Bosons with frustrated hopping on the triangular tube at filling 1/3

Each site of the infinite triangular tube (three legs, joined by a triangle of rungs at every step) holds any number of bosons, n = b†b. A site has 2 leg bonds and 2 rung bonds.
H = Σ_leg K_ij + ¼ Σ_rung K_ij + Σ u_i, with K_ij = b_i†b_j + h.c. and u = ¾n(n − 1).
Bound e, the lowest energy per site at mean density ⟨n⟩ = 1/3.

Bounds and percentage ranges are rounded outwards (lower ends down, upper ends up). Gaps and other percentages come from the printed numbers.

Anderson's bound writes H as a sum of overlapping cluster Hamiltonians h, each at least its lowest level. A chemical potential handles the density: replacing u by v = u + 2.5n shifts e by 5/6. Each h conserves N = Σ n, so small N can be diagonalized (levels at or near the minimum are rounded down, to certified floors). For the tail of large N, h is bounded by a sum of one-site floors, since ±K_ij ≤ n_i + n_j.
A leg bond has h = K₁₂ + 0.4(v₁ + v₂). On |0, 2⟩, |1, 1⟩, |2, 0⟩ it is [2.6, √2, 0; √2, 2, √2; 0, √2, 2.6]. For N = 0…2 the lowest levels are 0, −0.0001, 0.278. For whole n the floor is 0.3n² − 0.3n ≥ 0 on each end, so h ≥ 0 for all N.
A rung bond has 1/4 times the h of a leg bond.
So e ≥ −5/6 − 0.0001 − 0.0001 ≥ −0.834.

For the star of bonds around a site, let h be 0.54u + 1.13n at the centre, plus the mean of 0.33u + 0.91n + K over its 2 leg neighbours, plus the mean of 0.13u + 0.21n + 0.25K over its 2 rung neighbours. For N = 0…4 the lowest levels are 0, −0.0528, −0.0519, −0.014, 0.059, and none is below 0.165 from there to N = 7. For whole n the floor is 0.405n² − 0.525n ≥ 0.2n − 0.32 on the centre, 0.12375n² − 0.16875n ≥ 0.2n − 0.245 on each of 2 tips and 0.04875n² − 0.06875n ≥ 0.2n − 0.3675 on each of 2 tips, so h ≥ 0.2N − 1.545, which is at least 0.055 from N = 8 on. The stars add up to H with u replaced by u + 2.25n, so e ≥ −0.75 − 0.0528 ≥ −0.803.

Trial states bound e from above. The best Gutzwiller product of one-site states that was found has probabilities P(0), P(1), … ≈ 0.699, 0.271, 0.029, 0.001, <0.001, … with |⟨b⟩| = 0.57; its phases are optimized over a 6-site cell. From its unrounded amplitudes, on-site energy 0.0499 and hopping −0.7358 give e ≤ −0.685. Products of clusters of 2 sites, holding 1/2 of the leg bonds, give −0.688. Matrix-product states of bond dimension 2, 4, 8 and 12 give −0.685, −0.691, −0.696 and −0.697.

In the table, a cluster's bonds first have equal weights within a class, each with its share of its ends. Then each u, n and bond gets its own weight. The chemical potential is optimized for every entry. Sectors up to the listed N (lower for a row's smaller clusters) are certified one by one. A star's rim is the bonds among its tips. Gaps from the reweighted bounds to −0.697 are relative to T = 0.734, the size of the hopping energy in the matrix-product state.
clusters | sites | N ≤ | states in the largest sector | e ≥ (equal) | e ≥ (reweighted) | gap | seconds
bonds | 2, 2 | 24 | 25 | −0.834 | −0.834 | 19% | 0.5
pairs of adjacent bonds of one class | 3, 3 | 4 | 15 | −0.834 | −0.834 | 19% | 0.2
triangles + leg bonds | 3, 2 | 5 | 21 | −0.834 | −0.751 | 7.4% | 0.2
4-rings | 4 | 5 | 56 | −0.810 | −0.810 | 15% | 0.1
stars | 5 | 7 | 330 | −0.803 | −0.803 | 14% | 0.7
stars with their rims | 5 | 9 | 715 | −0.770 | −0.731 | 4.6% | 2
sections 2 sites long | 6 | 7 | 792 | −0.729 | −0.729 | 4.4% | 0.4

At the optimum the 6-site cluster has N = 2, and P(n) ≈ 0.674, 0.319, 0.007, <0.001, …, against 0.691, 0.285, 0.023, 0.001, <0.001, … in the matrix-product state. Thus −0.729 ≤ e ≤ −0.697, and the Gutzwiller bound is too high by 1.6% to 6.0% of T.

With the hopping scaled by s, using reweighted sections 2 sites long:
s | e ≥ | Gutzwiller e ≤ | its largest |⟨b⟩|
1/4 | −0.180 | −0.149 | 0.54
1/2 | −0.361 | −0.322 | 0.56
3/4 | −0.544 | −0.502 | 0.57
5/4 | −0.914 | −0.870 | 0.57
3/2 | −1.099 | −1.055 | 0.57
2 | −1.482 (limited by the tail) | −1.427 | 0.58
As e is concave in s, the true hopping energy at s = 1 is at least (−1.482 + 0.697)/1 = −0.785 and at most (−0.697 + 0.18)/0.75 < −0.689.